Raising a lower bound one Pauli string at a time: two C–C π bonds and one Si–C σ bond of silylacetylene

Silylacetylene (C₂H₄Si, SMILES C#C[SiH3], with its heavy atoms numbered from the left). Its heavy atoms lie along y. Bond lengths in Å: C1–C2 1.20; C2–Si 1.85. We keep 6 electrons in 6 localized RHF/cc-pVDZ orbitals, and freeze the other 24. Filled in the mean field: 1 = σ(C2–Si), 2 = πx(C1–C2), 3 = πz(C1–C2). Empty: 4 = πx*(C1–C2), 5 = πz*(C1–C2), 6 = σ*(C2–Si).

We keep only the states in which each of the orbital pairs (1, 6), (2, 4) and (3, 5) holds one up and one down electron. Each electron is then a qubit, which is 0 in the first orbital of its pair and 1 in the second. Qubits 1, 2 and 3 are the pairs' up electrons, and 4, 5 and 6 their down electrons. Leaving out states can only raise the energy, so a lower bound for these qubits is not one for the whole active space. In Pauli strings, with rounded coefficients in millihartree and without its constant or any very small terms, H is defined as the average of this sum and its image under the exchange of qubits 1 ↔ 4, 2 ↔ 5 and 3 ↔ 6:
−10 X1 − 725 Z1 + 56 X2 − 403 Z2 + 56 X3 − 403 Z3 − 54 X1X2 − 6 X1Z2 + 3 Y1Y2 − 17 Z1X2 − 2 Z1Z2 − 54 X1X3 − 6 X1Z3 + 3 Y1Y3 − 17 Z1X3 − 2 Z1Z3 + 97 X1X4 + 57 X1Z4 + 29 Z1Z4 − 82 X1X5 − 18 X1Z5 − 33 Z1X5 − 5 Z1Z5 − 82 X1X6 − 18 X1Z6 − 33 Z1X6 − 5 Z1Z6 + 183 X2X3 − 2 X2Z3 − 4 Y2Y3 − 2 Z2X3 + 3 Z2Z3 + 134 X2X5 − 2 X2Z5 + 7 Z2Z5 + 214 X2X6 − 2 X2Z6 − 2 Z2X6 + 10 Z2Z6 + 134 X3X6 − 2 X3Z6 + 7 Z3Z6

E₀ is the lowest eigenvalue of this H. Its energy is linear in the moments, the expectation values of Pauli strings. As H is real, we can take the state to be real, so that strings with an odd number of Y's have moment zero. We also average the state over the exchange, so that a string and its image have the same moment. Minimizing ⟨H⟩ over all values of the moments that meet a chosen set of necessary conditions is a semidefinite program, and gives a lower bound (the moment or sum-of-squares hierarchy, or bootstrap).

The conditions that we impose are:
- Box bounds: every moment is within ±1.
- The square O†O has ⟨O†O⟩ ≥ 0 for every real combination O of the operators in a chosen basis, so that their moment matrix ⟨A†B⟩ is positive semidefinite. The basis can hold 1 and any string on one or two qubits, times i if it has an odd number of Y's. Products follow from X² = Y² = Z² = 1, XY = iZ, YZ = iX and ZX = iY. A moment enters the program when it first appears in H or in a condition, so a larger basis can bring new unknowns. So we test a candidate on the known part of its matrix, leaving out the operators whose products with it are new moments.

This H is small enough to diagonalize, so we do that first. To make a trial state, we take the main kets of the exact lowest state, and optimize and round their amplitudes. This trial state, which we don't normalize, gives an upper bound. Its kets give the qubits in order, with Z = 1 on 0 and Z = −1 on 1.
ψ = 100|000000⟩ − 13|010010⟩ − 13|001001⟩ − 9|001010⟩ − 9|010001⟩ − 6|100100⟩ − 5|011000⟩ − 5|000011⟩ + 4|011011⟩ + 3|010100⟩ + 3|001100⟩ + 3|100010⟩ + 3|100001⟩ + |110110⟩ + |101110⟩ − |011110⟩ + |110101⟩ + |101101⟩ − |011101⟩ − |110011⟩ − |101011⟩
Its energy is U ≈ −1562.423, and its correlation energy, counted from its first ket, is 73. By the gap we mean U minus the lower bound, and by a gain or loss a rise or fall of the lower bound. We also use E₀ to judge our progress and decide when to stop.

We start with these operators in the basis:
Basis: 1, Z1, X2, Z2, X3, Z3, Z4, X5, Z5, X6, Z6, X1X2, X1X3, X1X4, X1Z4, Z1X4, X1X5, Z1X5, X1X6, Z1X6, X2X3, X2X4, X2Z4, X2X5, X2X6, X3X4, X3Z4, X3X5, X3X6, X4X5, X4X6, X5X6
The bound is then −1626.1.

At each step we look for single operators or small groups that would rule out the current minimizer, and shortlist them, mainly by cheap estimates that use ψ. We try each candidate by solving again, and keep the one that raises the bound most per operator. Those that we show or work through are picked afterwards: the winner, and a sample that favours large gains and violations. Choices are made before rounding, and ties or very near ties are broken arbitrarily. Gains, losses and computed bounds follow from the rounded gaps, so a very small gain or loss shows as zero. Moments, matrix entries, weights and other diagnostics are each rounded from unrounded values, so they can disagree in the last digits, or show as zero when small. Numbers are computed in floating point unless they are called proved. Proved bounds are rounded outwards, and the windows between them come from the printed numbers, as do percentages. By the minimizer we mean the optimal moments, taken near their analytic centre if they aren't unique.

The dual solution is a certificate: it writes ⟨H⟩ as the bound plus nonnegative terms, such as weighted squares. A term's slack is its value in ψ, so the slacks add up to the gap and show where the bound, or ψ, falls short. In a tight certificate, an operator's square can therefore have a large weight only if the operator nearly annihilates ψ. A certificate's split into squares isn't unique, so squares that we quote in different places can come from different splits.

Step 1. The gap is 63.7. We try 29 candidates, and show 10.
(a) The minimizer has ⟨X1Z3⟩ = 1 (0.00 in ψ; coefficient −6 in ⟨H⟩, counting every term with this moment), ⟨X1⟩ = −0.01, ⟨Z1⟩ = 0.99, ⟨X1Z4⟩ = −0.08, ⟨Z1Z6⟩ = 0.94 and ⟨X1Z3Z4⟩ = −0.07. For O = X1 − Z3 + 0.6 Z4 − 0.6 X1Z4,
⟨O†O⟩ = 2.72 − 2⟨X1Z3⟩ + 1.2⟨X1Z4⟩ − 1.2⟨Z1⟩ − 1.2⟨Z1Z6⟩ + 1.2⟨X1Z3Z4⟩ − 0.72⟨X1⟩ = 2.72 (diagonal) − 4.49 (cross terms) = −1.77, against 0.41 in ψ.
Adding X1 would constrain ⟨X1Z5⟩, ⟨X1Z6⟩, ⟨X1Z2⟩ and ⟨X1Z3⟩, whose box-bound terms have slack 18 + 18 + 6 + 6 = 48. It gains 47.3.
(b) For O = X3 + 0.7 iX1Y3 − 0.7 X3Z4,
⟨O†O⟩ = 1.98 − 1.4⟨X1Z3⟩ − 1.4⟨Z1⟩ + 0.98⟨X1Z3Z4⟩ = 1.98 − 1.40 − 1.39 − 0.07 = −0.88, against 0.60 in ψ.
Adding iX1Y3 would bring in the new moments ⟨Y1Y3X4⟩, ⟨Y1Y3X5⟩ and ⟨Y1Y3X6⟩, and constrain ⟨X1Z3⟩ and ⟨Y1Y3⟩, whose box-bound terms have slack 6 + 3 = 9. It gains 8.9.
Gains from other candidates: X4 → 47.3; X1Z2 → 18.1; X1Z5 → 23.9; X1Z6 → 23.9; X2Z3 and Z2X3 → 39.9; X3Z5 → 18.5; Z3X5 → 18.5; X5Z6 → 18.3.
We keep X1.

Step 2. The gap is 16.43. We try 30 candidates, and show 9.
Terms with most slack, taking at most one from each block: 4.0(1 − ⟨Y2Y3⟩) has 3.4; the square of Z5 + Z6 + 0.88 Z4 − 3.45 + … with weight 27 has 3.4; 3.0(1 + ⟨Y1Y2⟩) has 2.9.
(a) The minimizer has ⟨Y2Y3⟩ = 1 (0.14 in ψ; coefficient −4 in ⟨H⟩) and ⟨Z2⟩ = 0.94. For O = Z5 + 0.7 iX5Y6 − 0.7,
⟨O†O⟩ = 1.98 − 1.4⟨Y2Y3⟩ − 1.4⟨Z2⟩ = 1.98 − 1.40 − 1.32 = −0.74, against 0.46 in ψ.
Adding iX5Y6 would constrain ⟨Y2Y3⟩, whose box-bound term has slack 3.4. It gains 6.04.
(b) The minimizer has ⟨Y1Y3⟩ = −1 (−0.02 in ψ; coefficient 3 in ⟨H⟩) and ⟨Z1Z4⟩ = 0.99. For O = Z4 − 0.7 Z1 − 0.7 iX4Y6,
⟨O†O⟩ = 1.98 − 1.4⟨Z1Z4⟩ + 1.4⟨Y1Y3⟩ = 1.98 − 1.39 − 1.40 = −0.81, against 0.57 in ψ.
Adding iX4Y6 would bring in the new moments ⟨Y1Y3X4⟩, ⟨Y1Y3X5⟩ and ⟨Y1Y3X6⟩, and constrain ⟨Y1Y3⟩, whose box-bound term has slack 2.9. It gains 3.40.
Gains from other candidates: iY5 and iY6 → 6.03; Y1Y3 → 2.95; iX2Y3 → 6.06; iX4Y5 → 3.40; iY4X5 → 3.38; Z4Z6 → 2.70; iY5X6 → 6.04.
We keep iX2Y3. To see why iX2Y3 and X2X3 go together, note that iX2Y3|000000⟩ = −X2X3|000000⟩. So this ket of ψ is annihilated by iX2Y3 + X2X3. Its square averages to 0.11 in ψ, against 1.0 for iX2Y3 alone. The new certificate has iX2Y3 in the square of iX2Y3 + 0.92 X2X3 + 0.6 Z6 − 1.95 + …, with weight 19.

Step 3. The gap is 10.37. We try 29 candidates, and show 9.
Terms with most slack: 3.0(1 + ⟨Y1Y2⟩) has 2.9; 3.0(1 + ⟨Y1Y3⟩) has 2.9.
(a) The minimizer has ⟨Y1Y3⟩ = −1 (−0.02 in ψ; coefficient 3 in ⟨H⟩) and ⟨Z1⟩ = 0.99. For O = Z1 − Y1Y3 − 1.4,
⟨O†O⟩ = 3.96 − 2.8⟨Z1⟩ + 2.8⟨Y1Y3⟩ = 3.96 − 2.77 − 2.80 = −1.61, against 1.1 in ψ.
Adding Y1Y3 would bring in 14 new moments, and constrain ⟨Y1Y3⟩, whose box-bound term has slack 2.9. It gains 2.91.
(b) The minimizer has ⟨Y1Y2⟩ = −1 (−0.02 in ψ; coefficient 3 in ⟨H⟩) and ⟨Y2Y3⟩ = 0.16. For O = iY1X2 + 0.6 X1X2 − 0.5 Z2 + 0.5 iX2Y3,
⟨O†O⟩ = 1.86 − 1.2⟨Z1⟩ + ⟨Y1Y2⟩ + ⟨Y1Y3⟩ + 0.5⟨Y2Y3⟩ = 1.86 − 1.19 − 1.00 − 1.00 + 0.08 = −1.25, against 0.71 in ψ.
Adding iY1X2 would constrain ⟨Y1Y2⟩ and ⟨Y1Y3⟩, whose box-bound terms have slack 2.9 + 2.9 = 5.8. It gains 6.46.
Gains from other candidates: iX1Y3 → 3.33; iY1Z3 → 3.64; iY1Z3 and iY2Z3 → 6.61; iY1Z4 → 1.90; iY4X5 → 3.57; Z4Z5 → 2.71; iX5Y6 → 0.08.
We keep iY1X2. Note that iY1X2|000000⟩ = −X1X2|000000⟩. So this ket of ψ is annihilated by iY1X2 + X1X2. Its square averages to 0.023 in ψ, against 1.0 for iY1X2 alone. The new certificate has iY1X2 in the square of X1X2 + 0.99 iY1X2 + 0.15 Z4 + 0.14 X2X4 + …, with weight 72.

If a square averages to −v at the minimizer, forcing it up to zero should raise the bound by about kv²/2, where k is its stiffness. A new operator often gains more than that, since it allows other squares too. One extra solve gives the stiffness of every square: 1/k = gᵀ(∇²Φ)⁻¹g, where g is the gradient of that average with respect to the independent moments, and Φ = −μ Σ log det is the interior-point solver's barrier, summed over the blocks and scalar inequalities, at the central path's point with μ = gap/200. These estimates can be a poor guide, so we leave them out at steps where box bounds account for much of the gap, and out of a step's table, or its set of worked examples, if that has an estimate far above the gap.

Step 4. The gap is 3.91. We try 29 candidates, and show 9.
Terms with most slack: the square of Z5 + 0.72 Z6 + 0.68 Z2 − 3.81 + … with weight 39 has 1.5.
The minimizer has ⟨X1Z6⟩ = 0.081 (0.00 in ψ; coefficient −18 in ⟨H⟩), ⟨Z1⟩ = 0.987, ⟨Z1Z3⟩ = 0.936 and ⟨X1Z4⟩ = −0.020. For O = X1 + iY1 + 0.6 Z4 − 0.6 Z6,
⟨O†O⟩ = 2.72 − 2⟨Z1⟩ + 1.2⟨X1Z4⟩ − 1.2⟨X1Z6⟩ − 0.72⟨Z1Z3⟩ = 2.720 − 1.974 − 0.024 − 0.097 − 0.674 = −0.049, against 0.071 in ψ.
Adding iY1 would bring in the new moment ⟨Y1X2Y3⟩, and give the enlarged matrix the lowest eigenvalue −0.065, whose eigenvector's square has stiffness 540, which suggests a gain of 1.1. It gains 2.21.
Gains from other candidates: iY2 → 0.68; iY4 → 1.39; iY6 → 1.02; iX1Y4 → 0.30; iY1X4 → 0.30; iZ1Y4 → 1.09; iZ1Y6 → 0.50; iX2Y4 → 0.45.
We keep iY1. Note that iY1|000000⟩ = −X1|000000⟩. So this ket of ψ is annihilated by iY1 + X1. Its square averages to 0.023 in ψ, against 1.0 for iY1 alone. The new certificate has iY1 in the square of iY1 + 0.98 X1 + 0.24 Z1 + 0.13 Z1X4 + …, with weight 257, and its cross terms with iY1 supply 66 of the coefficient 97 of ⟨X1X4⟩ in ⟨H⟩.

Step 5. The gap is 1.704. We try 29 candidates, and show 8.
Terms with most slack: the square of X1 + 0.95 iY1 − 0.94 Z5 + 2.14 + … with weight 45 has 0.66.
add | lowest eigenvector of the enlarged matrix | eigenvalue −v | eigenvector's square in ψ | k | kv²/2 | gain
iY4, iY4Z6 | 0.6 X1Z4 − 0.6 X1 + 0.4 iY4 − 0.3 iY4Z6 + … | −0.021 | 0.016 | 140 | 0.031 | 0.080
iX1Y6 | 0.6 X1X6 + 0.6 iX1Y6 + 0.3 X3Z4 − 0.3 X3 + … | −0.055 | 0.035 | 39 | 0.059 | 0.139
iY2X3 | 0.6 iY2X3 + 0.5 Z2 + 0.3 X2X3 − 0.2 + … | −0.022 | 0.0051 | 1500 | 0.36 | 0.536
iY2X6 | 0.5 iY2X6 + 0.5 X2X6 + 0.4 Z5 − 0.3 X2X3 + … | −0.029 | 0.0028 | 760 | 0.32 | 0.549
iX3Y5 | 0.5 X3X5 + 0.5 iX3Y5 + 0.5 Z2 − 0.2 Z1 + … | −0.025 | 0.0052 | 430 | 0.13 | 0.571
iX3Y6 | 0.6 X3X6 + 0.6 iX3Y6 + 0.3 X1Z4 − 0.3 X1 + … | −0.065 | 0.033 | 45 | 0.10 | 0.563
iY3X6 | 0.6 X3X6 + 0.6 iY3X6 + 0.3 X1Z4 − 0.3 X1 + … | −0.064 | 0.034 | 45 | 0.092 | 0.558
iY5X6 | 0.5 Z5 + 0.5 iY5X6 + 0.5 X5X6 − 0.2 + … | −0.020 | 0.0055 | 1100 | 0.22 | 0.504
We keep iX3Y5. Note that iX3Y5|000000⟩ = −X3X5|000000⟩. So this ket of ψ is annihilated by iX3Y5 + X3X5. Its square averages to 0.11 in ψ, against 1.0 for iX3Y5 alone. The new certificate has iX3Y5 in the square of iX3Y5 + 0.99 X3X5 + 0.29 Z5 − 0.42 + …, with weight 50.

Step 6. The gap is 1.133. We try 29 candidates, and show 6.
Terms with most slack: the square of iY1 + 0.99 X1 + 0.28 Z1 − 0.52 + … with weight 230 has 0.45.
add | eigenvector | −v | in ψ | k | kv²/2 | gain
iX1Y6 | 0.6 X1X6 + 0.5 iX1Y6 + 0.4 X3Z4 − 0.4 X3 + … | −0.035 | 0.013 | 130 | 0.080 | 0.131
X1Z6, iY1Z6 | 0.6 Z4 + 0.5 X1Z6 + 0.5 iY1Z6 − 0.4 + … | −0.0088 | 0.0053 | 1300 | 0.050 | 0.088
iY2X6 | 0.5 iY2X6 + 0.5 X2X6 + 0.5 X1Z4 − 0.5 X1 + … | −0.0052 | 0.0032 | 580 | 0.008 | 0.008
iY3X4 | 0.6 X3X4 + 0.5 iY3X4 + 0.4 Z1X6 − 0.4 X6 + … | −0.035 | 0.013 | 130 | 0.080 | 0.128
iX3Y6 | 0.5 X3X6 + 0.5 iX3Y6 + 0.4 X1Z4 − 0.4 X1 + … | −0.040 | 0.011 | 120 | 0.10 | 0.145
iY3X6 | 0.5 X3X6 + 0.5 iY3X6 + 0.4 X1Z4 − 0.4 X1 + … | −0.040 | 0.011 | 130 | 0.10 | 0.144
We keep iX3Y6. Note that iX3Y6|000000⟩ = −X3X6|000000⟩. So this ket of ψ is annihilated by iX3Y6 + X3X6. Its square averages to 0.11 in ψ, against 1.0 for iX3Y6 alone. The new certificate has iX3Y6 in the square of Z6 + 0.85 iX3Y6 + 0.54 X3X6 − 1 + …, with weight 39, and its cross terms with iX3Y6 supply 66 of the coefficient 134 of ⟨X3X6⟩ in ⟨H⟩.

With 6 operators added, the bound is −1563.411 and the gap is 0.988. We stop here, because little is left to gain in this way.

Putting every allowed operator into the basis would leave a gap of 0.683.

A cheaper search takes the candidate with the highest score per operator at each step, without trying the others. Let −v be the lowest eigenvalue that the candidate's block would have at the minimizer, and s the average in ψ of that eigenvector's square. From the same start, each score picks up to 6 operators, and stops sooner if it finds no candidate that fits. These are its picks, and the gap after each:
By the violation v: X1 → 16.43; iX4Y5 → 13.03; iX4Y6 → 6.15; iX5Y6 → 3.43; iY4 → 1.902; iX2Y5 → 1.589.
By the relative violation v/(v + s): Y1Y4 → 63.6; iX2Y3 → 57.4; iY1X3 → 54.3; iY1X2 → 51.2; iY2X6 → 50.7; iX1Y3 → 44.4.
By their product v²/(v + s): X1 → 16.43; iY1X2 → 13.05; iX2Y3 → 3.91; iY1X4 → 3.61; Z3X4 → 2.508; X1Z6 → 2.477.
The search above left 0.988 after 6 operators.

The sum-of-squares certificate for the conditions that we chose, rounded to rational numbers and verified in exact arithmetic, proves E₀ ≥ −1563.412. These are some of its main squares:
weight | operator | slack
277 | iY1 + 0.99 X1 + 0.25 Z1 − 0.23 + … | 0.42
103 | Z6 + 0.32 iX3Y6 − 0.22 X2X6 − 1.15 + … | 0.09
74 | Z5 − 0.3 X2X5 + 0.26 iX3Y5 − 1.15 + … | 0.09
71 | Z2 − 0.32 X2X5 − 0.25 X2X6 − 1.04 + … | 0.08
55 | Z3 − 0.33 X3X6 − 0.22 X3X5 − 0.93 + … | 0.06
36 | X3X5 + 0.95 iX3Y5 − 0.14 iX2Y3 + 0.15 + … | 0.12

With the trial state, we have proved −1563.412 ≤ E₀ ≤ −1562.423, a window of 0.989, or 1.4% of ψ's correlation energy. Our earlier diagonalization gave E₀ ≈ −1563.107, so the lower bound is off by 0.305 and the upper by 0.684.